Delsarte–Yudin and Cohn–Woo three-point bounds for 49 axes on ℝP⁸ with the Riesz repulsion 1/r⁶

N = 49 undirected axes in ℝ⁹ act as classical particles. Two at an angle θ have the distance r = sin θ. The energy E sums 1/r⁶ over all 1176 pairs, and E₀ is its minimum.

Bounds are rounded outwards (lower ones down, upper ones up). The percentages that pairs and triples leave or close come from the printed bounds, and shares of the slack are rounded so that they add up.

With t = cos²θ, a pair has f(t) = 1/(1 − t)³. The zonal polynomials of ℝP⁸ are P₁ = (9t − 1)/8, P₂ = (143t² − 66t + 3)/80, P₃ = (221t³ − 195t² + 39t − 1)/64, P₄ = (969t⁴ − 1292t³ + 510t² − 60t + 1)/128, … By the addition theorem, each structure factor S_k = 1 + (2/49) Σ_pairs P_k(t) is a sum of squares. For h = Σ c_k P_k,
E = 1200.5 c₀ − 24.5 h(1) + Σ_pairs (f − h) + 24.5 Σ_(k≥1) c_k S_k,
so E₀ ≥ 1200.5 c₀ − 24.5 h(1) if h ≤ f and c₁, c₂, … ≥ 0.

Where should h touch f? The uniform moments are ⟨t^j⟩ = 1/9, 1/33, 5/429, … If S₁ to S_m vanished, a particle's 48 partners would have Σ t^j = 49⟨t^j⟩ − 1 = 40/9, 16/33, −184/429, … up to j = m. Rule m, the Gauss or Radau quadrature for these sums, puts w partners at each root t of a polynomial. As f's derivatives are nonnegative, its Hermite interpolant there is an h ≤ f. Each has c_k ≥ 0, and proves E₀ ≥ 24.5 Σ w f. The last column is the rule's own 1 + Σ w P_(m+1)(t), which no real configuration can make negative. All entries are calculated from the unrounded t and w.
m | polynomial | t (w) | f(t) | lower bound | S_(m+1)
1 | 54t − 5 | 0.093 (48) | 1.338 | 1573.9 | −0.13
2 | t(55t − 6) | 0 (7.26), 0.109 (40.74) | 1.000, 1.414 | 1589.39 | 1.7
At m = 3, 143t² + 924t − 87 has a root outside (0, 1). Rule 2 has S₄ = 0.73, S₅ = 1.0, S₆ = 1.1, S₇ = 0.91, S₈ = 1.1, and nothing negative up to k = 14, so by duality those degrees add nothing.

For an explicit h of degree 2, round the nodes to 0, 0.1, 0.1 (doubled where h is tangent). Calculated unrounded and shown to 5 decimals, f's divided differences are
order 0: 1, 1.37174, 1.37174
order 1: 3.71742, 4.57247
order 2: 8.55053
h = 1 + 3.71742t + 8.55053t(t − 0.1)
= 1 + 2.86237t + 8.55053t²
= 1.57715 + 6.05224 P₁ + 4.78351 P₂.
Here f − h = t(t − 0.1)² f⁽³⁾(ξ)/6 ≥ 0, h(1) = 12.4129 and E₀ ≥ 1589.2.

Could real particles follow rule 2? Call its shells A, B. The polynomials ℓ_a = Σ ℓ_ak P_k that are 1 on shell a and 0 on the others are −0.0185 − 8.1481 P₁, 1.0185 + 8.1481 P₁. Sums of their products would be uniform averages, so a pair in shell c, at t, would carry 49 Σ ℓ_ak ℓ_bk P_k(t)/n_k − ℓ_a(1)δ_bc − ℓ_b(1)δ_ac triangles with the other sides a and b, where n_k = 1, 44 counts harmonics. The table uses the unrounded t and ℓ.
ab on c | Gram determinant (best signs) | count
AA on A | 1 | 7.108
AB on A | 0.891 | −0.849
BB on A | 0.782 | 41.59
AA on B | 0.891 | −0.151
AB on B | 0.782 | 7.41
BB on B | 0.745 | 32.33
The count is negative for AB on A and AA on B.

For three distinct particles x, y, z let u = x·y, v = x·z, p = y·z − uv and q = (1 − u²)(1 − v²). The zonal polynomials of the azimuths about x become Q₀ = 1, Q₁ = p, Q₂ = (8p² − q)/7, Q₃ = (10p³ − 3pq)/7, Q₄ = (40p⁴ − 20p²q + q²)/21, Q₅ = (56p⁵ − 40p³q + 5pq²)/21, … Averaged over triples, for i, j of the parity of k, M_k[i, j] = 47⟨u^i v^j Q_k⟩ + ⟨u^(i+j) (1 − u²)^k⟩ is positive semidefinite, by the same addition theorem, and the Gram determinant requires q ≥ p². A semidefinite program adds this up to total degree D, and interval arithmetic verifies its bound.
D | moments | nearest shells t (w) with w > 0.06, uncertified | lower bound | seconds
8 | 14 | 0 (7.2), 0.1 (10.4), 0.11 (30.4) | 1589.45 | 0.2
12 | 33 | 0.0001 (3.4), 0.01 (4.3), 0.1 (8.7), 0.11 (31.6) | 1589.59 | 0.4
16 | 63 | 0 (6.8), 0.06 (2.8), 0.11 (38.4) | 1589.61 | 1.8
20 | 107 | 0 (6.8), 0.06 (2.9), 0.11 (38.4) | no gain | 3.6

The best of 1000 numerical descents has, numerically, 9 kinds of site, with t from 0 to 0.275. Its verified energy gives 1589.61 ≤ E₀ ≤ 1596.82. Random positions average 2572.5, so the correlation energy (the amount that the upper bound saves) is 975.7. Pairs alone leave 0.76% of the correlation energy. Triples close 0.8% of that at D = 8, 2.7% at D = 12, 3.0% at D = 16 and 3.0% at D = 20, leaving 0.74%.

At D = 16, S₁ to S₄ are 0, 0.00052, 1.7, 0.73 in the relaxed optimum (where 0 means under 10⁻⁴) and 0.00040, 0.049, 1.6, 0.77 in the trial. On the trial, the certificate's slack comes from M₄ (36%), penalized triangles (25%), M₃ (20%), M₂ (14%) and smaller terms (5%). No pair's slack can exceed the gap, so interval bounds on it show that a ground state has every r ≥ 0.48.